Ising dimerized zigzag chain, with J₁, J₂, J₃, J₄ and h

Each cell of an infinite dimerized zigzag chain has spins a and b, each ±1. A prime marks a spin of the previous cell, and a double prime one of the cell before that. The energy is the sum over cells of w = J₁ab + J₂ab′ + J₃(aa′ + bb′) + J₄(aa″ + bb″) − h(a + b). Bound the least energy per cell, E₀, over all sequences, for (J₁, J₂, J₃, J₄, h) = (4, 3, 2, 5, 9), (7, 7, −8, 6, 11) and (−3, 3, 1, 4, 2).

Write a cell (a, b) as U = ++, X = +−, Y = −+ or D = −−. A sequence is a walk v → v′ on 16 states, the last two cells, and w(x) is the cost of appending x. For any function u, u(v′) − u(v) telescopes, so E₀ ≥ min [w + u(v′) − u(v)] over all steps. Any cycle's mean cost is an upper bound, and the best u reaches the minimum mean cycle.

For (4, 3, 2, 5, 9), no step is cheaper than appending U to DD, so E₀ ≥ 4 − 3 − 4 − 10 − 18 = −31. Let fₖ(v) = min [w + fₖ₋₁(v′)], with f₀ = 0, be the least cost of k steps from v.

v | w(U) | w(X) | w(Y) | w(D) | f₁ | f₂ | f₃ | f₄ | f₅
UU | 3 | −1 | −7 | 5 | −7 | −12 | −29 | −46 | −59
UX | −7 | −3 | −5 | 15 | −7 | −24 | −37 | −50 | −67
UY | −1 | −5 | −3 | 9 | −5 | −22 | −39 | −52 | −65
UD | −11 | −7 | −1 | 19 | −11 | −34 | −51 | −56 | −73
XU | −7 | 9 | −17 | 15 | −17 | −22 | −39 | −56 | −69
XX | −17 | 7 | −15 | 25 | −17 | −34 | −43 | −60 | −77
XY | −11 | 5 | −13 | 19 | −13 | −28 | −45 | −62 | −75
XD | −21 | 3 | −11 | 29 | −21 | −38 | −45 | −50 | −67
YU | −7 | −11 | 3 | 15 | −11 | −18 | −35 | −48 | −61
YX | −17 | −13 | 5 | 25 | −17 | −34 | −47 | −56 | −73
YY | −11 | −15 | 7 | 19 | −15 | −32 | −49 | −62 | −71
YD | −21 | −17 | 9 | 29 | −21 | −44 | −61 | −66 | −83
DU | −17 | −1 | −7 | 25 | −17 | −24 | −29 | −46 | −63
DX | −27 | −3 | −5 | 35 | −27 | −44 | −49 | −66 | −83
DY | −21 | −5 | −3 | 29 | −21 | −32 | −39 | −56 | −69
DD | −31 | −7 | −1 | 39 | −31 | −48 | −55 | −60 | −77

Cutting the walk into free pieces of k steps gives E₀ ≥ min fₖ/k = −31, −24, −61/3, −33/2, −83/5. Karp's algorithm finds the cycle (XXYY), which gives E₀ ≤ −14, leaving gaps of 32%, 19%, 12%, 4.7%, 4.9%. Gaps are relative to the full range of the energy per cell, from the minimum to the maximum mean cycle, 53. Take u = min [fₖ + 14k] over k = 0 to 5. Then no excess Δ = w + u(v′) − u(v) + 14 is negative:

v | u | Δ(U) | Δ(X) | Δ(Y) | Δ(D)
UU | 0 | 17 | 13 | 7 | 10
UX | 0 | 4 | 4 | 3 | 19
UY | 0 | 13 | 3 | 4 | 4
UD | −9 | 9 | 0 | 15 | 22
XU | −3 | 10 | 26 | 0 | 23
XX | −7 | 1 | 21 | 0 | 36
XY | −6 | 9 | 19 | 0 | 20
XD | −10 | 0 | 11 | 6 | 33
YU | 0 | 7 | 3 | 17 | 20
YX | −6 | 0 | 0 | 19 | 35
YY | −7 | 10 | 0 | 21 | 21
YD | −19 | 9 | 0 | 35 | 42
DU | −3 | 0 | 16 | 10 | 33
DX | −16 | 0 | 20 | 19 | 55
DY | −7 | 0 | 10 | 11 | 31
DD | −20 | 0 | 11 | 26 | 53

Δ vanishes along YY → YX → XX → XY → YY, which repeats (XXYY), so E₀ = −J₁ − 2J₄ = −14. No other cycle ties. A cheapest fault, …(XXYY) XUYXXYY (XXYY)…, pays 3 on UY → YX. Now vary J₃ alone. As E₀ is concave, certificates at the crossings and limits (not shown) prove the whole table.

a ground state | E₀ | range
(U) | 2J₃ − 1 | J₃ ≤ −8
(UYYXX) | (2J₃ − 69)/5 | −8 ≤ J₃ ≤ −1/2
(XXYY) | −14 | −1/2 ≤ J₃ ≤ 7/2
(UYX) | (−35 − 2J₃)/3 | 7/2 ≤ J₃ ≤ 31/2
(XY) | 9 − 2J₃ | J₃ ≥ 31/2

For (7, 7, −8, 6, 11), no step is cheaper than appending Y to XY, so E₀ ≥ −7 − 7 − 16 − 12 = −42.

v | w(U) | w(X) | w(Y) | w(D) | f₁ | f₂ | f₃ | f₄ | f₅
UU | −12 | 0 | −14 | 26 | −14 | −44 | −62 | −82 | −108
UX | −10 | −30 | 16 | 24 | −30 | −52 | −78 | −108 | −126
UY | 4 | 16 | −30 | 10 | −30 | −48 | −68 | −90 | −116
UD | 6 | −14 | 0 | 8 | −14 | −48 | −74 | −104 | −122
XU | −24 | 12 | −26 | 38 | −26 | −56 | −74 | −94 | −116
XX | −22 | −18 | 4 | 36 | −22 | −48 | −78 | −96 | −116
XY | −8 | 28 | −42 | 22 | −42 | −60 | −80 | −102 | −128
XD | −6 | −2 | −12 | 20 | −12 | −42 | −62 | −92 | −110
YU | −24 | −12 | −2 | 38 | −24 | −42 | −68 | −90 | −120
YX | −22 | −42 | 28 | 36 | −42 | −64 | −90 | −120 | −138
YY | −8 | 4 | −18 | 22 | −18 | −38 | −60 | −86 | −116
YD | −6 | −26 | 12 | 20 | −26 | −60 | −86 | −116 | −134
DU | −36 | 0 | −14 | 50 | −36 | −50 | −80 | −98 | −118
DX | −34 | −30 | 16 | 48 | −34 | −60 | −90 | −108 | −128
DY | −20 | 16 | −30 | 34 | −30 | −48 | −68 | −90 | −116
DD | −18 | −14 | 0 | 32 | −18 | −54 | −74 | −104 | −122

So E₀ ≥ min fₖ/k = −42, −32, −30, −30, −138/5. Karp's algorithm finds the cycle (UYYXX), which gives E₀ ≤ −116/5, leaving gaps of 34%, 16%, 12%, 12%, 8.0%. Gaps are relative to the full range, 276/5. Take u = min [fₖ + (116/5)k] over k = 0 to 5. Then no excess Δ = w + u(v′) − u(v) + 116/5 is negative:

v | u | Δ(U) | Δ(X) | Δ(Y) | Δ(D)
UU | 0 | 56/5 | 8 | 12/5 | 38
UX | −76/5 | 94/5 | 0 | 178/5 | 312/5
UY | −34/5 | 30 | 94/5 | 0 | 84/5
UD | −56/5 | 138/5 | 0 | 138/5 | 156/5
XU | −48/5 | 44/5 | 148/5 | 0 | 298/5
XX | −42/5 | 0 | 26/5 | 84/5 | 338/5
XY | −94/5 | 30 | 214/5 | 0 | 204/5
XD | 0 | 22/5 | 4/5 | 22/5 | 32
YU | −4 | 16/5 | 0 | 92/5 | 54
YX | −136/5 | 94/5 | 0 | 298/5 | 432/5
YY | 0 | 56/5 | 0 | 26/5 | 22
YD | −116/5 | 138/5 | 0 | 258/5 | 276/5
DU | −64/5 | 0 | 104/5 | 76/5 | 374/5
DX | −102/5 | 0 | 26/5 | 204/5 | 458/5
DY | −34/5 | 6 | 94/5 | 0 | 204/5
DD | −56/5 | 18/5 | 0 | 138/5 | 276/5

Δ vanishes along XX → XU → UY → YY → YX → XX, which repeats (UYYXX), so E₀ = (2J₃ − 3J₁ − 3J₂ − 6J₄ − 2h)/5 = −116/5. No other cycle ties. A cheapest fault, …(UYYXX) X (UYYXX)…, pays 26/5 on XX → XX. Now vary J₃ alone.

a ground state | E₀ | range
(X) | 2J₃ − 2 | J₃ ≤ −45/4
(UYYXX) | (2J₃ − 100)/5 | −45/4 ≤ J₃ ≤ 5/2
(UYDX) | −19 | 5/2 ≤ J₃ ≤ 9/2
(UYX) | (−48 − 2J₃)/3 | 9/2 ≤ J₃ ≤ 21
(UD) | 12 − 2J₃ | J₃ ≥ 21

For (−3, 3, 1, 4, 2), no step is cheaper than appending U to DD, so E₀ ≥ −3 − 3 − 2 − 8 − 4 = −20.

v | w(U) | w(X) | w(Y) | w(D) | f₁ | f₂ | f₃ | f₄
UU | 6 | 6 | 0 | −12 | −12 | −16 | −34 | −44
UX | −2 | 2 | 4 | −4 | −4 | −16 | −26 | −38
UY | 4 | 4 | 2 | −10 | −10 | −22 | −36 | −44
UD | −4 | 0 | 6 | −2 | −4 | −22 | −32 | −44
XU | −2 | 14 | −8 | −4 | −8 | −18 | −30 | −44
XX | −10 | 10 | −4 | 4 | −10 | −18 | −28 | −40
XY | −4 | 12 | −6 | −2 | −6 | −14 | −28 | −36
XD | −12 | 8 | −2 | 6 | −12 | −22 | −34 | −38
YU | −2 | −2 | 8 | −4 | −4 | −14 | −26 | −36
YX | −10 | −6 | 12 | 4 | −10 | −18 | −28 | −40
YY | −4 | −4 | 10 | −2 | −4 | −14 | −28 | −36
YD | −12 | −8 | 14 | 6 | −12 | −26 | −34 | −44
DU | −10 | 6 | 0 | 4 | −10 | −22 | −26 | −44
DX | −18 | 2 | 4 | 12 | −18 | −26 | −36 | −48
DY | −12 | 4 | 2 | 6 | −12 | −16 | −26 | −38
DD | −20 | 0 | 6 | 14 | −20 | −30 | −42 | −46

So E₀ ≥ min fₖ/k = −20, −15, −14, −12. Karp's algorithm finds the cycle (UUDD), which gives E₀ ≤ −11, leaving gaps of 36%, 16%, 12%, 4.0%. Gaps are relative to the full range, 25. Take u = min [fₖ + 11k] over k = 0 to 4. Then no excess Δ = w + u(v′) − u(v) + 11 is negative:

v | u | Δ(U) | Δ(X) | Δ(Y) | Δ(D)
UU | −1 | 17 | 18 | 9 | 0
UX | 0 | 9 | 13 | 15 | 6
UY | −3 | 18 | 18 | 16 | 0
UD | 0 | 7 | 4 | 16 | 0
XU | 0 | 8 | 25 | 0 | 7
XX | 0 | 1 | 21 | 7 | 14
XY | 0 | 7 | 23 | 5 | 5
XD | −1 | 0 | 13 | 9 | 9
YU | 0 | 8 | 9 | 16 | 7
YX | 0 | 1 | 5 | 23 | 14
YY | 0 | 7 | 7 | 21 | 5
YD | −4 | 3 | 0 | 28 | 12
DU | 0 | 0 | 17 | 8 | 15
DX | −7 | 0 | 20 | 22 | 29
DY | −1 | 0 | 16 | 14 | 14
DD | −9 | 0 | 13 | 25 | 25

Δ vanishes along DD → DU → UU → UD → DD, which repeats (UUDD), so E₀ = J₁ − 2J₄ = −11. The only other such cycle, (UYDX), shares no state with it, so there is no residual entropy. Now vary h ≥ 0 alone.

a ground state | E₀ | range
(UUDD) | −11 | 0 ≤ h ≤ 11/2
(UUD) | (−22 − 2h)/3 | 11/2 ≤ h ≤ 13
(U) | 10 − 2h | h ≥ 13